Two strictly correlated electrons in a dot of 9 squares

In the continuous plane, the density ρ is constant on unit squares, listed with their lowest corners: A (1,0) 0.3, B (2,0) 0.2, C (0,1) 0.3, D (1,1) 0.3, E (2,1) 0.2, F (3,1) 0.1, G (0,2) 0.3, H (1,2) 0.2, J (2,2) 0.1. Pairs at distance d repel with w = 1/d. V is the least mean repulsion of any plan, a joint distribution of the 2 positions with density ρ.

Bounds on V are rounded outwards (lower ones down, upper ones up). Gaps come from the printed numbers.

With ∫rρ = (3.1, 3.1) and ∫r²ρ ≈ 12.53, the mean d² of a pair is at most about 2(12.53 − 19.22/2) = 5.84, which would need a fixed centre of mass. As w is falling and convex in d², V ≥ 0.413.

A plan on cell centres becomes a continuous one, with the same distances, when all particles slide together across their cells. This one gives V ≤ 0.517:
probability | cells | d² | repulsion, rounded
0.2 | AH | 4 | 0.500
0.1 | AJ | 5 | 0.447
0.1 | BC | 5 | 0.447
0.1 | BG | 8 | 0.354
0.2 | CE | 4 | 0.500
0.1 | DF | 4 | 0.500
0.2 | DG | 2 | 0.707

For a lower bound, take any plan and round each coordinate up or down at random, independently and without bias, to a mesh of spacing h. That adds a variance of h²/6 on average, so if w″ ≤ κ the repulsion rises by at most κh²/6 for each pair and axis, or κh²/3 in all. Lowering 1/d to (3c² − d²)/(2c³) for d < c makes κ = 2/c³. Whatever the plan, each cell's weight goes equally to its corners, giving node occupations m. So for any potential u on the nodes, the rounded plan costs at least the mesh bound, Σmu + min(repulsion − Σu), minimized over all their configurations. For h = 1 and c = 2.3, with an optimal u rounded:
y = 0, x = 1, 2, 3: m = 0.075, 0.125, 0.05; u = 0.14, 0.123, 0.037
y = 1, x = 0, 1, 2, 3, 4: m = 0.075, 0.225, 0.25, 0.125, 0.025; u = 0.148, 0.271, 0.254, 0.13, 0
y = 2, x = 0, 1, 2, 3, 4: m = 0.15, 0.275, 0.2, 0.1, 0.025; u = 0.165, 0.295, 0.278, 0.148, 0.017
y = 3, x = 0, 1, 2, 3: m = 0.075, 0.125, 0.075, 0.025; u = 0.079, 0.172, 0.155, 0.062
Rounded down, Σmu is 0.3968 and the minimum is 0.0202, with particles at (0, 1) and (3, 2).

Finer meshes, with upper bounds from sliding plans across cells of side h (the best of which stands for V in gap/V), give
h | nodes | c | mesh bound | κh²/3, rounded up | V ≥ | V ≤ | gap/V | time
1 | 17 | 2.3 | 0.417 | 0.055 | 0.362 | 0.517 | 34% | 0.01 s
1/2 | 51 | 2.2 | 0.436 | 0.016 | 0.420 | 0.465 | 9.9% | 0.01 s
1/3 | 103 | 2.1 | 0.4428 | 0.0080 | 0.4348 | 0.4579 | 5.1% | 0.03 s
1/4 | 173 | 2.1 | 0.4442 | 0.0045 | 0.4397 | 0.4559 | 3.6% | 0.05 s
1/6 | 367 | 2 | 0.4481 | 0.0024 | 0.4457 | 0.4542 | 1.9% | 0.2 s
1/8 | 633 | 2 | 0.4484 | 0.0014 | 0.4470 | 0.4536 | 1.5% | 0.5 s

Averages over the finest plan (uncertified):
one electron in | its partner's position | distance
A, around (1.5, 0.5) | (1.4, 2.5) | 2.2
B, around (2.5, 0.5) | (0.9, 2.1) | 2.3
C, around (0.5, 1.5) | (2.6, 1.6) | 2.2
D, around (1.5, 1.5) | (1.8, 1.7) | 2.2
E, around (2.5, 1.5) | (0.4, 1.7) | 2.2
F, around (3.5, 1.5) | (1.1, 1.5) | 2.4
G, around (0.5, 2.5) | (2.0, 0.9) | 2.2
H, around (1.5, 2.5) | (1.5, 0.4) | 2.2
J, around (2.5, 2.5) | (1.0, 1.0) | 2.2